Slowest relaxation of a stirred mixture of 3 species

N particles react by
A + B ⇌ 2B, k = 2 forward, 2 back
A + C ⇌ B + C, k = 1 forward, 1 back
at rates k·nn′/N, or k·n(n − 1)/N for like reactants. Bound the master equation's least nonzero decay rate Δ, over all compositions, as N → ∞.

All bounds are rounded outwards (lower ones down, upper ones up). The percentage width comes from the printed bounds.

Write dp/dt = −Hp/N. Detailed balance holds at A:B:C = 1:1:3, so H is similar to a sum of positive terms hᵢⱼ, one for each pair of particles. It conserves n(C). Two particles: H = [[2,−4], [−2,4]] on AB,BB; H = [[1,−1], [−1,1]] on AC,BC; and H = 0 on any other pair. So a pair term has norm 6.

Upper bounds. The fractions obey a′ = −2ab − ac + 2b² + bc, b′ = 2ab + ac − 2b² − bc, c′ = 0. Near an equilibrium, linear observables are eigenfunctions up to an error of order 1/√N, so each nonzero eigenvalue x of the linearized dynamics is at least Δ. Among the species present, its matrix is minus the Jacobian. For absent species it is instead minus the rate matrix of one such particle in that background, which counts as lost when a reaction leaves two of them. For example, by composition A:B:C,
1:0:0 has [[0,0,0], [0,2,0], [0,0,1]], x(x − 1)(x − 2) = 0, so Δ ≤ 1.
0:0:1 has [[1,−1,0], [−1,1,0], [0,0,0]], x²(x − 2) = 0, so Δ ≤ 2.
1:1:0 has [[1,−1,0], [−1,1,0], [0,0,0]], x²(x − 2) = 0, so Δ ≤ 2.
1:1:1 has [[1,−1,0], [−1,1,0], [0,0,0]], x²(x − 2) = 0, so Δ ≤ 2.
1:1:3 has [[1,−1,0], [−1,1,0], [0,0,0]], x²(x − 2) = 0, so Δ ≤ 2.
1:1:6 has [[1,−1,0], [−1,1,0], [0,0,0]], x²(x − 2) = 0, so Δ ≤ 2.

Lower bounds. H² sums products of pair terms that coincide (≥ 0), share one particle (T) or are disjoint (R ≥ 0). If T + tR ≥ κH for n particles and some fixed t, averaging over the n-subsets of N particles gives T + tR(n − 3)/(N − 3) ≥ κH(N − 2)/(n − 2). For large N the left side is at most H², so Δ ≥ κ/(n − 2). For n = 3, κ is the least generalized eigenvalue away from the zero mode. On the classes of connected states on which H acts:
AAB,ABB,BBB: H = [[4,−4,0], [−4,8,−12], [0,−4,12]], T = [[8,−24,48], [−24,80,−168], [16,−56,120]], κ² − 12κ + 4 = 0, κ = 6 − 4√2
AAC,ABC,BBC: H = [[2,−1,0], [−2,4,−6], [0,−3,6]], T = [[2,−4,6], [−8,20,−32], [6,−16,26]], 3κ² − 16κ + 4 = 0, κ = (8 − 2√13)/3
ACC,BCC: H = [[2,−2], [−2,2]], T = [[4,−4], [−4,4]], κ = 2
So Δ ≥ 0.262.
For n = 4, t = 1, κ is the least generalized eigenvalue away from the zero mode. On the classes of connected states on which H acts:
AAAB,AABB,ABBB,BBBB: H = [[6,−4,0,0], [−6,12,−12,0], [0,−8,18,−24], [0,0,−6,24]], T + R = [[24,−48,48,0], [−72,192,−288,288], [48,−192,456,−864], [0,48,−216,576]], (κ − 12)(κ² − 30κ + 24) = 0, κ = 15 − √201
AAAC,AABC,ABBC,BBBC: H = [[3,−1,0,0], [−3,7,−6,0], [0,−6,11,−15], [0,0,−5,15]], T + R = [[6,−8,6,0], [−24,58,−80,90], [18,−80,178,−312], [0,30,−104,222]], 15κ³ − 362κ² + 1752κ − 1024 = 0, κ = 0.6763
AACC,ABCC,BBCC: H = [[4,−2,0], [−4,6,−8], [0,−4,8]], T + R = [[16,−16,16], [−32,56,−80], [16,−40,64]], κ² − 12κ + 24 = 0, κ = 6 − 2√3
ACCC,BCCC: H = [[3,−3], [−3,3]], T + R = [[12,−12], [−12,12]], κ = 4
So Δ ≥ 0.338.

Lower bounds on Δ as n grows. Knabe's version uses only the n-particle gap ε and the pair term's norm, and the other columns are κ/(n − 2):
n | largest matrix | gap ε of H ≥ | Knabe (ε − 6)/(n − 2) | t = 0 | t = 1 | t = 100 | seconds
3 | 3 | 2.535 | none | 0.262 | 0.262 | 0.262 | 0.02
4 | 4 | 3.151 | none | 0.279 | 0.338 | 0.585 | 0.03
5 | 5 | 3.843 | none | 0.293 | 0.408 | 0.782 | 0.04
7 | 7 | 5.44 | none | 0.314 | 0.536 | 0.947 | 0.05
10 | 10 | 8.233 | 0.279 | 0.335 | 0.693 | 0.9922 | 0.07
15 | 15 | 13.3 | 0.561 | 0.343 | 0.844 | 0.9979 | 0.1
25 | 25 | 23.41 | 0.756 | 0.343 | 0.926 | 0.9989 | 0.2

So 0.9989 ≤ Δ ≤ 1, a width of 0.11% of the upper bound. A worst state (uncertified) at n = 25, t = 100 has mean composition 96:≈0:4%, against 100:0:0% for the best equilibrium above.